Moment hierarchy for the spin-5/2 Heisenberg model on a planar tiling (3³.4; 3.4.3.4.3.4.3.4.3.4.3.4), J = (1, 0.3)

Spins 5/2 sit on an infinite planar tiling with the polygons (3³.4; 3.4.3.4.3.4.3.4.3.4.3.4) around its vertices. Its 2D cell has seven sites (A, B1 to B6), and B1(1,0) is B1 shifted by (1,0) cells. Each cell's 18 bonds form two symmetry classes:
class 1, J₁ = 1: B1–B3, B1–B4, B2–B5, B2–B6, B3–B4, B5–B6 (making triangles)
class 2, J₂ = 0.3: A–B1, A–B1(1,0), A–B2, A–B2(1,0), A–B3(1,0), A–B3(1,−1), A–B4, A–B4(1,−1), A–B5, A–B5(0,1), A–B6(1,0), A–B6(0,1) (making a connected net)
H = Σ J Sᵢ·Sⱼ counts each bond once, with ħ = 1. Bound the ground-state energy per site, e.

Bounds and proved ranges are rounded outwards (lower ends down, upper ends up), and a tiny safety margin can shift even round values. Gaps and percentages come from the printed numbers.

Let c₁, c₂ be the means of ⟨S·S⟩ over each class. Then e = (6/7)c₁ + (18/35)c₂. Squares give a first bound. Their four-spin terms cancel by S×S = iS, and an unbonded pair is given its extreme S·S.
Let S be B1's spin, and L₁ the sum over B3, B4 and L₂ the sum over A, A(−1,0). For U = −4.81 S − 2.5 L₁ − 1.18 L₂ + iS×(L₁ + 0.47 L₂) and V = 12.04 + S·(L₁ + 0.47 L₂),
  0 ≤ U†·U + V² = 347.402475 + 51.75 S·L₁ + 25.8605 S·L₂ + 15L₁² + 14.125 L₁·L₂ + 3.325275 L₂².
On average S·L₁ = 2c₁, S·L₂ = 2c₂, L₁² = 17.5 + 2c₁, L₁·L₂ ≤ 12.5 + 2c₂ and L₂² ≤ 30, so 133.5 c₁ + 79.971 c₂ ≥ −886.223225.
Multiplying by 0.006421 gives e ≥ −5.69044 + R, with the remainder R = −0.00007 c₁ + 0.0008 c₂ (rounded away from zero). Since c₁ ≤ 25/4 and c₂ ≥ −35/4, R ≥ −0.00744. So e ≥ −5.6979.

Any state bounds e from above. These repeat a unit along the given cell vectors, perhaps with commuting or disjoint gates on top, so that interval arithmetic can evaluate them on the infinite lattice.
optimized unit | repeated by | e ≤
21 unentangled spins | (1,1) (1,−2) | −4.2857
21 spins with 54 commuting gates exp(−iθSᶻSᶻ), one a bond, in local axes | (1,1) (1,−2) | −4.7596
three 4-site and three 3-site clusters | (1,1) (1,−2) | −4.8421
three 4-site and three 3-site clusters joined by three 2-site gates | (1,1) (1,−2) | −4.8515

The matrix ⟨P†Q⟩ over any list of operators is positive semidefinite in every state. A ground state averaged over symmetries keeps its energy, so entries can be equated under translations and 12 point operations, and many vanish or coincide by spin symmetries and time reversal. Optimizing over the remaining entries, or moments, is a semidefinite program, whose dual certificate is verified in interval arithmetic. Lists are centred on A and B1, with 1 included, and reach is the sum of an operator's sites' distances from the centre, in bonds. For example, with A, B1, B2 as sites 0 to 2, the matrix's real part, summed over components, includes
P \ Q | S₀ | S₁ | S₂ | iS₀×S₁ | iS₀×S₂
S₀ | 35/4 | c₂ | c₂ | −c₂ | −c₂
S₁ | c₂ | 35/4 | ⟨S₁·S₂⟩ | c₂ | 0
S₂ | c₂ | ⟨S₁·S₂⟩ | 35/4 | 0 | c₂
iS₀×S₁ | −c₂ | c₂ | 0 | 1225/16 − c₂ − ⟨(S₀·S₁)²⟩ | (35/4)⟨S₁·S₂⟩ − Re⟨(S₀·S₁)(S₀·S₂)⟩
iS₀×S₂ | −c₂ | 0 | c₂ | (35/4)⟨S₁·S₂⟩ − Re⟨(S₀·S₁)(S₀·S₂)⟩ | 1225/16 − c₂ − ⟨(S₀·S₂)²⟩

rung | operators added (how many at each centre) | moments | e ≥ | relative gap to −4.8515 | uncertified c₁, c₂ | seconds
1 | Sᵢ to reach 1 (13+5) | 12 | −6.0001 | 24% | −4.38, −4.38 | <0.1
2 | Sᵢ to reach 2 (25+25) | 39 | −6.0001 | 24% | −4.38, −4.38 | <0.1
3 | Sᵢ·Sⱼ on bonds to reach 3 (42+29) | 142 | −6.0001 | 24% | −4.38, −4.38 | <0.1
4 | Sᵢ×Sⱼ on bonds to reach 3 (42+29) | 316 | −5.1501 | 6.2% | −4.09, −3.20 | 0.1
5 | rank-2 SᵢSⱼ on bonds to reach 3 (42+29) | 316 | −5.1500 | 6.2% | −4.09, −3.20 | 0.2
6 | products of spins two steps apart to reach 2 (216+69) | 1382 | −5.0851 | 4.8% | −4.07, −3.10 | 2
7 | Sᵢ to reach 4 (91+95); Sᵢ·Sⱼ on bonds to reach 4 (54+42); Sᵢ×Sⱼ on bonds to reach 4 (54+42); rank-2 SᵢSⱼ on bonds to reach 4 (54+42); products of spins two steps apart to reach 3 (288+147); three-spin products to reach 2 (264+24) | 4467 | −5.0203 | 3.5% | −4.03, −3.05 | 30
Rank 2 is the symmetric traceless part of the tensor product, and pairs two steps apart get all three products. Three-spin products live on connected triples, as Sᵢ(Sⱼ·Sₖ) and Sᵢ·(Sⱼ×Sₖ). The levels of a triangle require c₁ + 2c₂ ≥ −12.75, but rungs 1, 2 and 3 have −13.14, −13.14 and −13.14. Rung 4 has −10.49.

Starting from rung 6's −5.0851, each group of operators is either dropped or extended by one shell, and the extensions' gains were used to choose rung 7:
operators | e ≥ if dropped | next reach (how many) | moments | e ≥ if extended
Sᵢ | −5.6902 | 3 (67+46) | 1424 | −5.0705
Sᵢ·Sⱼ on bonds | −5.1480 | 4 (54+42) | 1509 | −5.0850
Sᵢ×Sⱼ on bonds | −5.1486 | 4 (54+42) | 1635 | −5.0838
rank-2 SᵢSⱼ on bonds | −5.0851 | 4 (54+42) | 1762 | −5.0851
products of spins two steps apart | −5.1500 | 3 (288+147) | 2296 | −5.0830
three-spin products | absent | 2 (264+24) | 1845 | −5.0352
Dropping Sᵢ costs most, 0.6051 or 259% of that rung's gap. Of the extensions that were run, that of three-spin products gains most, 0.0499 or 21% of that rung's gap. Adding Sᵢ×Sⱼ on bonds gained 0.85 at first, but only 0.0635 of that is lost by dropping them now.

Rung 7 raises the −5.6979 worked out above to −5.0203, with a separate certificate that isn't printed. So −5.0203 ≤ e ≤ −4.8515, which is 0.5658 to 0.7346 below the unentangled state's −4.2857. Minimizing and maximizing a mean under rung 6 and e ≤ −4.8515 bounds it too.
symmetry-averaged mean | rung 7, uncertified | best trial state | proved range
c₁ | −4.026 | −3.982 | −4.285 to −3.562
c₂ | −3.051 | −2.797 | −3.496 to −2.293
S·S on A–B3 (2 steps) | 5.481 | not run | 3.213 to 6.196
S·S on A–A(1,0) (2 steps) | −2.702 | not run | −3.770 to 2.014 (valid, but the solve stopped short)
S·S on A–B1(0,1) (3 steps) | 4.448 | not run | ≥ −4.937
S·S on A–B1(0,−1) (3 steps) | −2.126 | not run | −3.781 to 2.861
S·S on A–B3(−1,0) (4 steps) | −2.593 | not run | not run

At other values of J₂, rung 6 and a state with commuting gates, its repeating unit and angles chosen afresh for each row, give these bounds, beside the rung's uncertified means:
J₂ | e ≥ | e ≤ | relative gap | c₁ | c₂ | S·S on A–B3
−0.3 | −5.0193 | −4.7088 | 6.6% | −4.11 | 2.90 | −6.03
−0.1 | −4.0739 | −3.7095 | 9.8% | −4.25 | 2.51 | −5.20
0.1 | −4.0782 | −3.7180 | 9.7% | −4.23 | −2.64 | 4.94
0.5 | −6.1749 | −5.8438 | 5.7% | −3.96 | −3.24 | 5.76
0.7 | −7.3001 | −6.9343 | 5.3% | −3.87 | −3.32 | 5.79
1.1 | −9.6688 | −9.1429 | 5.8% | −3.10 | −3.72 | 4.20